Rotating before bounding: six Pauli strings on two qubits

Each site has a spin ½ with Pauli matrices X, Y, Z, and a string is a product of these. Enclose the lowest eigenvalue E₀ of
  (a) H = X₁ + 2X₂ − 3Z₂ − 4Z₁X₂ − 3X₁Z₂ − 4Z₁Z₂
  (b) H = X₁ + X₂ − Z₂ − Z₁X₂ + X₁Z₂ + Z₁Z₂

Bounds, including intermediate ones, are rounded outwards (lower ones down, upper ones up). Percentages come from the rounded numbers as printed.

(a) A sum Σ aP of mutually anticommuting strings squares to Σ a², so it is at least −√(Σ a²). Splitting the terms into such groups,
  2X₂ − 3X₁Z₂ − 4Z₁Z₂ ≥ −√(4 + 9 + 16) = −√29
  −4Z₁X₂ − 3Z₂ ≥ −√(16 + 9) = −5
  X₁ ≥ −1
and E₀ ≥ −6 − √29 ≥ −11.3852.

A unitary U = exp(iθG/2) keeps the spectrum but changes this bound, so G and θ can be chosen to improve it. A string P that anticommutes with G becomes U†PU = cP + i·sPG, where c = cos θ and s = sin θ. G = Y₂ with c = 0.6, s = 0.8 sends
  2X₂ → 1.2X₂ − 1.6Z₂, −3Z₂ → −1.8Z₂ − 2.4X₂, −4Z₁X₂ → −2.4Z₁X₂ + 3.2Z₁Z₂, −3X₁Z₂ → −1.8X₁Z₂ − 2.4X₁X₂, −4Z₁Z₂ → −2.4Z₁Z₂ − 3.2Z₁X₂
and gives H′ = X₁ − 1.2X₂ − 3.4Z₂ − 5.6Z₁X₂ + 0.8Z₁Z₂ − 1.8X₁Z₂ − 2.4X₁X₂.

Grouping again,
  X₁ ≥ −1
  −1.2X₂ − 1.8X₁Z₂ + 0.8Z₁Z₂ ≥ −2.307
  −2.4X₁X₂ − 5.6Z₁X₂ − 3.4Z₂ ≥ −6.978
so E₀ ≥ −10.285.

For an upper bound, use the original H and take the state (unnormalized, with Z = 1 on ↑):
  4|↑↑⟩ + |↑↓⟩ + 2|↓↑⟩ − 2|↓↓⟩ on sites 1 and 2, with ⟨X₁⟩ = 12/25, ⟨X₂⟩ = 0, ⟨Z₂⟩ = ⟨Z₁Z₂⟩ = 3/5, ⟨X₁Z₂⟩ = 4/5, ⟨Z₁X₂⟩ = 16/25
This gives ⟨H⟩ = 12/25 − 3·(3/5) − 4·(16/25) − 3·(4/5) − 4·(3/5) = −8.68.

Hence −10.285 ≤ E₀ ≤ −8.68, a gap of 18% of the trial energy's depth below the spectrum's mean (at 0). Numerically (uncertified) E₀ ≈ −8.6969, so the lower bound has 99% of the slack.

(b) Grouping the terms,
  X₂ + X₁Z₂ + Z₁Z₂ ≥ −√(1 + 1 + 1) = −√3
  −Z₁X₂ − Z₂ ≥ −√(1 + 1) = −√2
  X₁ ≥ −1
and E₀ ≥ −1 − √2 − √3 ≥ −4.1463.

G = Z₁Y₂ with c = 0.6, s = −0.8 sends
  X₁ → 0.6X₁ − 0.8Y₁Y₂, X₂ → 0.6X₂ + 0.8Z₁Z₂, −Z₂ → −0.6Z₂ + 0.8Z₁X₂, −Z₁X₂ → −0.6Z₁X₂ − 0.8Z₂, Z₁Z₂ → 0.6Z₁Z₂ − 0.8X₂
and gives H′ = 0.6X₁ − 0.8Y₁Y₂ − 0.2X₂ + 1.4Z₁Z₂ − 1.4Z₂ + 0.2Z₁X₂ + X₁Z₂.
G = Y₁ with c = 0.6, s = 0.8 sends
  0.6X₁ → 0.36X₁ − 0.48Z₁, 1.4Z₁Z₂ → 0.84Z₁Z₂ + 1.12X₁Z₂, 0.2Z₁X₂ → 0.12Z₁X₂ + 0.16X₁X₂, X₁Z₂ → 0.6X₁Z₂ − 0.8Z₁Z₂
and gives H″ = 0.36X₁ − 0.48Z₁ − 0.8Y₁Y₂ − 0.2X₂ + 0.04Z₁Z₂ + 1.72X₁Z₂ − 1.4Z₂ + 0.12Z₁X₂ + 0.16X₁X₂.

Grouping again,
  0.36X₁ + 0.12Z₁X₂ + 0.04Z₁Z₂ ≥ −0.382
  −0.48Z₁ + 0.16X₁X₂ + 1.72X₁Z₂ ≥ −1.793
  −0.2X₂ − 1.4Z₂ − 0.8Y₁Y₂ ≥ −1.625
so E₀ ≥ −3.8.

For an upper bound, use the original H and take the state:
  3|↑↑⟩ − 6|↓↑⟩ + 2|↓↓⟩ on sites 1 and 2, with ⟨X₁⟩ = ⟨X₁Z₂⟩ = −36/49, ⟨X₂⟩ = −24/49, ⟨Z₂⟩ = 41/49, ⟨Z₁X₂⟩ = 24/49, ⟨Z₁Z₂⟩ = −23/49
This gives ⟨H⟩ = −36/49 − 24/49 − 41/49 − 24/49 − 36/49 − 23/49 = −184/49 ≤ −3.7551.

Hence −3.8 ≤ E₀ ≤ −3.7551, a gap of 1.2% of the trial energy's depth below the spectrum's mean (at 0). Numerically E₀ ≈ −3.7588, so the lower bound has 92% of the slack.